Two spinless fermions on a ring with a well

Two spinless fermions (ħ = m = 1) move in the continuum on a ring of circumference 8, with −4 ≤ x ≤ 4, in the potential v(x) = −2χ[−0.25, 0.25], where χ is 1 on its interval and 0 elsewhere. They have the Gaussian repulsion w(r) = exp(−r²) along the chord r = (8/π)|sin(πΔx/8)|. E is the lowest level without flux. What does a flux Φ of half a quantum do?

Bounds, including those on w and one-particle levels, are rounded outwards (lower ones down, upper ones up). Tabulated gaps come from the printed numbers.

The lowest one-particle levels are:
Φ | orbital | free wavenumber | energy to first order in v | certified at least
0 | 1 | 0 | 0 − 0.1250 | −0.3803
0 | 2, 3 | ±(1/4)π | 0.3084 − 0.1250 ± 0.1218 | 0.1415, 0.3049
0 | 4, 5 | ±(1/2)π | 1.2337 − 0.1250 ± 0.1125 | 1.0376, 1.2200
½ | 1, 2 | ±(1/8)π | 0.0771 − 0.1250 ± 0.1242 | −0.3774, 0.0762
½ | 3, 4 | ±(3/8)π | 0.6940 − 0.1250 ± 0.1179 | 0.5034, 0.6861
Dropping w gives E ≥ −0.3803 + 0.1415 = −0.2388, and w ≥ w(8/π) ≥ 0.001 raises that to −0.2378.

A preliminary trial state gives E ≤ −0.21. Bazley's inequality w ≥ P[P(w + c)⁻¹P]⁻¹P − c holds for any projection P and shift c > 0. If P keeps the orbital products with energy under the cutoff −0.21 + c, all others stay at or above −0.21, and a finite matrix gives the bound. For the orbitals (1,2) alone, ⟨w⟩ ≈ 0.077 − 0.047 ≈ 0.030 would become 1/8.775 − 0.1 ≈ 0.014 at c = 0.1. The cutoff −0.11 keeps one state and gives −0.225. The best trial state's main configurations in the first eight orbitals have these uncertified weights.
orbitals | energy | in that matrix's lowest state | in the best trial state
(1,2) | −0.3803 + 0.1415 = −0.2388 | 1.0000 | 0.9977
(1,4) | −0.3803 + 1.0376 = 0.6573 | left out | 0.0015
(3,5) | 0.3049 + 1.2200 = 1.5249 | left out | 0.0004
(2,4) | 0.1415 + 1.0376 = 1.1791 | left out | 0.0003
all others | – | under 0.0005 | 0.0001

Rayleigh–Ritz gives upper bounds, and gaps are relative to w's effect, 0.0265.
c | cutoff | states | lower | upper | gap | time
0.1 | −0.11 | 1 | −0.225 | −0.208 | 64% | 60 ms
1 | 0.79 | 4 | −0.2143 | −0.2104 | 15% | 60 ms
3 | 2.79 | 13 | −0.21263 | −0.21182 | 3.1% | 60 ms
10 | 9.79 | 46 | −0.21245 | −0.21227 | 0.68% | 70 ms
30 | 29.79 | 144 | −0.21245 | −0.21227 | 0.68% | 0.11 s
So −0.21245 ≤ E ≤ −0.21227. Even without w, the enclosures of the orbital energies would leave a gap of 0.00016. The trial state has ⟨w⟩ ≈ 0.0234 and largest natural occupations 1.000, 1.000, under 0.001, under 0.001.

The same method encloses the other state.
state | bound without w | main orbitals and weight | lower | upper | minus E
lowest level at Φ = ½ | −0.3012 | (1,2), 99% | −0.26479 | −0.26464 | [−0.05252, −0.05219]
The flux lowers the ground state by between 0.05219 and 0.05252.

Other repulsions give:
w | ground state at Φ = 0 | at Φ = ½ | shift
0.1 exp(−r²) | [−0.23583, −0.23566] | [−0.29687, −0.29671] | [−0.06121, −0.06088]
0.25 exp(−r²) | [−0.23157, −0.23140] | [−0.29081, −0.29065] | [−0.05941, −0.05908]
0.5 exp(−r²) | [−0.22481, −0.22464] | [−0.28141, −0.28126] | [−0.05677, −0.05645]
1.5 exp(−r²) | [−0.20134, −0.20117] | [−0.25044, −0.25028] | [−0.04927, −0.04894]